Whole electrons as constraints: triplet SiN⁺ as its bond stretches, (6e, 7o)

The bond length is set to r = 1.68, 3.4, 4.2 and 5.4 Å. At each point H is the Coulomb Hamiltonian of 6 electrons in the 7 active orbitals of a ³A₂ CASSCF/cc-pVDZ solution, with 7 inner orbitals (5 a₁, 1 b₁, 1 b₂) kept full. This finite model is defined by its integrals in double precision, and its lower bounds say nothing about the continuum.

The active orbitals are rotated to diagonalize their Löwdin population on one side of the bond, A (N), assigned to A if that exceeds ½, and made natural within each side. At 5.4 Å, A has orbitals 1, 2 and 3 of these (C2v labels):
1 (b₁): N 2pπ
2 (b₂): N 2pπ
3 (a₁): N 2pσ
4 (a₁): Si 3sσ
5 (a₁): Si 3pσ
6 (b₁): Si 3pπ
7 (b₂): Si 3pπ

E(r) is H's lowest triplet eigenvalue, in millihartree (mEh) from −343.027 hartree, and the stretching energy is E(5.4 Å) − E(1.68 Å). Do the density-matrix lower bounds share out fractions of an electron, and what does it buy to forbid that?

Energy bounds are rounded outwards (lower ones down, upper ones up). The gaps and percentages that follow come from the printed numbers.

⟨H⟩ is linear in the one- and two-electron density matrices (the moments), so its minimum under conditions that every state obeys is a lower bound, here certified in interval arithmetic. The minimizing moments are called the optimum. With annihilators a, occupations n = a†a and their total N, ⟨B†B⟩ ≥ 0 for any linear combination B of monomials aa (D), a†a† (Q) or a†a (G). For aaa (T1) or a†aa (T2), the three-electron terms cancel in ⟨B†B + BB†⟩ ≥ 0. With S_z = S = 1, the sum rules are ⟨X(N↑ − 4)⟩ = ⟨X(N↓ − 2)⟩ = ⟨XS₊⟩ = 0 for X = 1 or a†a.

A count K, meaning a sum of occupations with integer coefficients, has integer eigenvalues, so ⟨(K − j)(K − j − 1)⟩ ≥ 0 for every whole j. This cut is linear in the moments. It says that if ⟨K⟩ has the fractional part f, then K's variance is at least f(1 − f), where G only asks for 0.

Full CI gives a numerically exact trial state Ψ, and a stretching energy of 46.519 mEh. Each lower bound below is followed by its gap to the trial energy, as a share of that. N_A counts the active electrons on A, and is listed by its mean and variance (rounded and uncertified). A ! marks a variance that no state could have.
r | E ≤ | N_A in Ψ | E ≥ by DQG | its N_A | E ≥ by DQG+T1+T2 | its N_A
1.68 Å | −0.351 | 3.059, 0.471 | −7.44 (15%) | 3.053, 0.447 | −0.482 (0.28%) | 3.058, 0.470
3.4 Å | 43.843 | 2.995, 0.019 | 39.41 (9.5%) | 2.992, 0.019 | 43.833 (0.021%) | 2.995, 0.019
4.2 Å | 45.521 | 2.999, 0.002 | 41.08 (9.5%) | 2.985, 0.002 ! | 45.515 (0.013%) | 2.999, 0.002
5.4 Å | 46.168 | 3.000, 0.000 | 41.22 (11%) | 2.973, 0.001 ! | 46.162 (0.013%) | 3.000, 0.000
So at 5.4 Å, DQG shares the charge between the sides as no state or mixture of states could.

At 5.4 Å, Ψ has the leading weights |1112100⟩ 0.961, |1110120⟩ 0.017, |1110102⟩ 0.017, |1111020⟩ 0.0018 (digits are occupations), and the mean occupations 1.00, 1.00, 1.00, 1.93, 1.00, 0.04, 0.04. The DQG optimum has 0.99, 0.99, 1.00, 1.90, 1.00, 0.06, 0.06. A search over coefficients 0 and ±1 now adds, at first one at a time, cuts that are violated by over 0.001 (n with no arrow counts both spins). Each line describes the optimum under the cuts above it, only the first few are shown, and a sum marked ≈ was taken before rounding. From DQG, each line's cut is the best of up to six tried, except an opening one for N_A.

From DQG, where E ≥ 41.22:
K = N_A = n₁ + n₂ + n₃ has the mean 0.989 + 0.989 + 0.996 ≈ 2.973 and, from its terms' variances and covariances, the variance 0.011 + 0.011 + 0.004 + 2(−0.008 − 0.002 − 0.002) ≈ 0.001, below 0.973×0.027 = 0.026 (in Ψ, 3.000 and 0.000). Imposing ⟨(K − 2)(K − 3)⟩ ≥ 0 gives E ≥ 41.90, with 14% of the gap closed.
K = n₄↑ + n₅↓ − n₄↓ has the mean 0.718 and the variance 0.172, below 0.718×0.282 = 0.202 (in Ψ, 0.746 and 0.195). Imposing ⟨K(K − 1)⟩ ≥ 0 gives E ≥ 42.19, with 20% of the gap closed so far.
K = n₃ + n₄↓ + n₅↑ − n₄↑ has the mean 1.267 and the variance 0.185, below 0.267×0.733 = 0.196 (in Ψ, 1.251 and 0.190). Imposing ⟨(K − 1)(K − 2)⟩ ≥ 0 gives E ≥ 42.21, with 20% of the gap closed so far.
K = n₁ + n₂ + n₄↓ + n₅↑ − n₃ − n₄↑ has the mean 1.267 and the variance 0.179, below 0.267×0.733 = 0.196 (in Ψ, 1.251 and 0.190). Imposing ⟨(K − 1)(K − 2)⟩ ≥ 0 gives E ≥ 42.26, with 21% of the gap closed so far.

At 3.4 Å, the orbitals are 1 [N 2pπ, b₁], 2 [N 2pπ, b₂], 3 [N 2pσ, a₁], 4 [Si 3sσ, a₁], 5 [Si 3pσ, a₁], 6 [Si 3pπ, b₁] and 7 [Si 3pπ, b₂], with the first 3 on A. Ψ has the leading weights |1112100⟩ 0.943, |1110120⟩ 0.017, |1110102⟩ 0.017, |1102200⟩ 0.011, and the mean occupations 1.00, 1.00, 1.00, 1.93, 1.00, 0.04, 0.04. The DQG optimum has 1.00, 1.00, 0.99, 1.90, 0.99, 0.06, 0.06.

From DQG, where E ≥ 39.41:
K = n₄↑ + n₅↓ − n₄↓ has the mean 0.951 + 0.713 − 0.950 ≈ 0.714 and, from its terms' variances and covariances, the variance 0.046 + 0.205 + 0.048 + 2(0.006 − 0.045 − 0.021) ≈ 0.178, below 0.714×0.286 = 0.204 (in Ψ, 0.742 and 0.198). Imposing ⟨K(K − 1)⟩ ≥ 0 gives E ≥ 39.63, with 5.0% of the gap closed.
K = n₃ + n₄↓ + n₅↑ − n₄↑ has the mean 1.267 and the variance 0.181, below 0.267×0.733 = 0.196 (in Ψ, 1.254 and 0.193). Imposing ⟨(K − 1)(K − 2)⟩ ≥ 0 gives E ≥ 39.67, with 5.9% of the gap closed so far.
K = n₁↑ + n₂↑ + n₄↓ + n₅↑ + n₆↑ + n₇↑ − n₃↓ − n₄↑ − n₅↓ − n₆↓ − n₇↓ has the mean 1.282 and the variance 0.189, below 0.282×0.718 = 0.202 (in Ψ, 1.262 and 0.204). Imposing ⟨(K − 1)(K − 2)⟩ ≥ 0 gives E ≥ 39.69, with 6.3% of the gap closed so far.

The lower bounds after up to 70 such cuts each (at most 12 a round), with the share of each gap that the cut for N_A alone closes, and that all of them close (– if the search found none violated by over 0.001 at the start, or there was no gap):
r | DQG and cuts | N_A alone | all cuts | DQG+T1+T2 and cuts | N_A alone | all cuts
1.68 Å | −7.28 (15%) | – | 2.3% | −0.482 (0.28%) | – | –
3.4 Å | 39.86 (8.6%) | – | 10% | 43.833 (0.021%) | – | –
4.2 Å | 41.67 (8.3%) | 2.9% (E ≥ 41.21) | 13% | 45.515 (0.013%) | – | –
5.4 Å | 42.44 (8.0%) | 14% (E ≥ 41.90) | 25% | 46.162 (0.013%) | – | –

At 5.4 Å, DQG with cuts (16 s, the whole search included) is still looser than DQG+T1+T2 without (5.0 s). In this orbital space the stretching energy is at least 41.22 − (−0.351) = 41.571 mEh by DQG, and at least 46.162 − (−0.351) = 46.513 by DQG+T1+T2.